The best order of 5 unequal line charges in a linear harmonic trap

5 classical particles move on the x axis: 1 of kind A (charge q = 1, trap energy 1.5x²), 2 of kind B (charge q = 2, trap energy 0.5x²) and 2 of kind C (charge q = 3, trap energy 0.5x²). A pair at distance r adds −qq′ ln r. Find the order in the ground state, and enclose its energy E₀.

Bounds, including the cost of other orders, are rounded outwards (lower ones down, upper ones up), and the closest rival's energy down and its slack up. Percentages come from the printed bounds.

Clusters first. Write each trap energy as kx²/2. The k total 7, so Lagrange's identity bounds the trap energy below by Σ_pairs kk′r²/14, and each pair can be minimized alone.
pair | number | energy | best r | minimum
AB | 2 | (3/14)r² − 2 ln r | 2.16 | −0.5404
AC | 2 | (3/14)r² − 3 ln r | 2.646 | −1.4189
BB | 1 | (1/14)r² − 4 ln r | 5.292 | −4.6644
BC | 4 | (1/14)r² − 6 ln r | 6.481 | −8.2130
CC | 1 | (1/14)r² − 9 ln r | 7.937 | −14.1441
So E₀ ≥ −55.58. The sum of a triple's three such pair energies has the minimum (certified as below) BAB −5.664 (×1), BAC −9.929 (×4), CAC −16.374 (×1), BBC −19.704 (×2), CBC −29.324 (×2). Each pair lies in 3 triples, and dividing the total by 3 gives E₀ ≥ −53.27. The 5 clusters of 4, divided by 3, give −48.94.

In a fixed order each pair energy is convex in x′ − x, so it lies above its tangent at trial positions, a constant force qq′/r. The particles then decouple. With G the net force on one from the others, minimizing kx²/2 − Gx gives E ≥ E_trial − Σ (kx − G)²/(2k) for that whole order. Take CBABC at −4.6, −1.6, 0, 1.6, 4.6. For each later particle, a row gives the distance, the pair energy and the force on that particle.
C₁ | 3, −6.592, 2 | 4.6, −4.578, 0.652 | 6.2, −10.947, 0.968 | 9.2, −19.973, 0.978
B₂ | 1.6, −0.94, 1.25 | 3.2, −4.653, 1.25 | 6.2, −10.947, 0.968
A₃ | 1.6, −0.94, 1.25 | 4.6, −4.578, 0.652
B₄ | 3, −6.592, 2
particle | G | kx | slack
C₁ | −4.598 | −4.6 | 2.0×10⁻⁶
B₂ | −1.468 | −1.6 | 0.0087
A₃ | 0 | 0 | 0
B₄ | 1.468 | 1.6 | 0.0087
C₅ | 4.598 | 4.6 | 2.0×10⁻⁶
The rows' pair energies sum to −42.09 − 16.54 − 5.518 − 6.592, and the trap adds 23.720. The minimum for CBABC is therefore in [−47.038, −47.019].

trial for CBABC | lower | upper | gap/(Σ_pairs qq′)
equal spacing 2.3 from −4.6, matched to the equilibrium | −50.9 | −45.2 | 12%
equilibrium rounded to 0.1 | −47.038 | −47.019 | 0.040%
equilibrium rounded to 0.01 | −47.02507698 | −47.02507669 | 6.2×10⁻⁷%
equilibrium rounded to 0.001 | −47.02507698 | −47.02507669 | 6.2×10⁻⁷%
Here Σ_pairs qq′ = 47. Measured from the final upper bound, the cluster bounds leave 18%, 13% and 4.1%.

The closest rival, CABBC, taken at −4.2, −0.8, 0.1, 1.9, 4.8, has the unbalanced forces −0.061, −0.216, 0.019, −0.022, 0.081, so it can't go below its energy less its slack, −44.907 − 0.014 = −44.921. Certifying all 16 orders (up to reflection) at their equilibria, in interval arithmetic, took 0.02 s.
rank | order | spacings | E, at least
1 | CBABC | 3.03, 1.56, 1.56, 3.03 | −47.02507680
2 | CABBC | 3.40, 0.92, 1.81, 2.94 | −44.92
3 | BCABC | 2.36, 2.00, 1.60, 3.03 | −43.90
4 | BBACC | 2.17, 1.72, 1.82, 3.26 | −43.43
5 | BCBAC | 2.27, 2.27, 0.91, 3.42 | −41.64
6 | BBCAC | 2.06, 2.12, 1.16, 3.47 | −40.71
7 | BCACB | 2.35, 2.05, 2.05, 2.35 | −40.70
8 | BABCC | 2.62, 0.82, 2.19, 3.17 | −40.33
9 | BACBC | 2.66, 1.03, 2.14, 2.93 | −39.79
10 | BACCB | 2.67, 1.02, 2.62, 2.23 | −36.34
11 | ACBBC | 0.64, 1.90, 1.80, 2.90 | −32.62
12 | ABBCC | 0.52, 1.44, 2.22, 3.12 | −32.58
13 | ABCBC | 0.51, 1.72, 2.10, 2.89 | −31.78
14 | ACBCB | 0.63, 1.91, 2.27, 2.19 | −29.09
15 | ABCCB | 0.51, 1.71, 2.59, 2.18 | −28.20
16 | ACCBB | 0.62, 2.24, 2.05, 2.00 | −27.78
The first equilibrium's energy is at most −47.02507679. So −47.02507680 ≤ E₀ ≤ −47.02507679, and the ground state is CBABC. Any inequivalent order costs at least 2.1 more, about 4.5% of Σ_pairs qq′.